Diffusion coefficient of a generalized exclusion process with up to 3 particles a site

Each site of an infinite chain holds 0 to 3 particles. Strings of adjacent sites change at these rates:
10 ⇌ 01: 4 both ways
11 ⇌ 02: 1 both ways
12 ⇌ 03: 1 both ways
20 ⇌ 11: 1 both ways
21 ⇌ 12: 4 both ways
22 ⇌ 13: 4 both ways
30 ⇌ 21: 1 both ways
31 ⇌ 22: 4 both ways
32 ⇌ 23: 4 both ways
In equilibrium the sites are independent, and 0, 1, 2, 3 have probabilities 8/15, 4/15, 2/15, 1/15. Particles are conserved, so there is no gap: if nothing else is conserved, hydrodynamics predicts that a wave of small wave number k relaxes at the rate Dk². Bound the Green–Kubo coefficient D.

Bounds are rounded outwards (lower ones down, upper ones up). Percentages come from the printed bounds, and the one after “at least” is rounded down.

The density is 11/15, and the particle number's variance per site is χ = 194/225. By the Varadhan–Spohn formula, Dχ is the infimum of ΣPc(d + δG)². The sum is over the forward moves, of probability P, rate c and particle displacement d, and δG is the change in any weighted count G of local patterns. G = 0 gives Dχ ≤ (32/225)(4) + (16/225) + (8/225) + (16/225) + (8/225)(4) + (4/225)(4) + (8/225) + (4/225)(4) + (2/225)(4) = 248/225, so D ≤ 124/97.

Upper bounds. Let N count a pattern, with * for any site. Scaling one count optimally removes b²/A, where b = ΣPc·d·δG and A = ΣPc·δG². For G = N(12) − N(21), the flux Pc, in units of 1/50625, splits by (d, δG) as (1, −1): 6896, (1, 0): 33000, (1, 1): 12672, (1, 2): 3232. The distinct gains from a pattern of up to 2 sites that contains no 0, alone or less its mirror image:
G | b | A | D ≤
N(12) | 136/1125 | 0.3083 | 1.224
N(13) | 8/135 | 0.1743 | 1.255
N(23) | 88/3375 | 0.06811 | 1.267
N(12) − N(21) | 272/1125 | 0.6419 | 1.173
N(13) − N(31) | 16/135 | 0.2639 | 1.217
N(23) − N(32) | 176/3375 | 0.1805 | 1.261
Together, N(12) − N(21), N(13) − N(31) and N(23) − N(32) have A = [[32496,−5040,4656], [−5040,13360,−4720], [4656,−4720,9136]]/50625 and b = (272/1125, 16/135, 176/3375). The weights −A⁻¹b = (−0.430, −0.778, −0.472) remove b·A⁻¹b, and give D ≤ 1.023.

Lower bounds. Take other reversible rates a, of either sign, on the same moves, such that forward minus backward rates in a window equal h(window less its last site) − h(window less its first). Then ΣPa·δG = 0 for every G, and Cauchy–Schwarz gives Dχ ≥ (ΣPad)²/Σ(Pa²/c).
With each rule padded to 2 sites, take a = 8 for 10→01, 4 for 11→02, 7 for 12→03, 4 for 20→11, 3 for 21→12, −1 for 22→13, 7 for 30→21, −1 for 31→22, 3 for 32→23. Then h = 8[1] + 4[2] + 7[3], where brackets test a pattern. So Dχ ≥ (518/225)²/(733/90), and D ≥ 0.7547.

Optimizing over all patterns, or all such rates, within a window:
sites | independent choices of a | D ≥ | D ≤ | seconds
2 | 3 | 0.7552 | 1.023 | 0.01
3 | 3 | 0.7552 | 0.9840 | 0.06
4 | 24 | 0.9234 | 0.9757 | 1
5 | 78 | 0.9325 | – | 1

So 0.9325 ≤ D ≤ 0.9757, a width of 4.4% of the upper bound. The uncorrelated estimate G = 0 is too high by at least 31%. With the same rates at other densities (a on 4 sites, G on 3):
density | bound from G = 0 | D ≥ | D ≤
363/6175 | 3.295 | 3.276 | 3.280
51/259 | 2.312 | 2.194 | 2.215
129/65 | 1.410 | 1.157 | 1.200
2547/935 | 2.514 | 2.451 | 2.466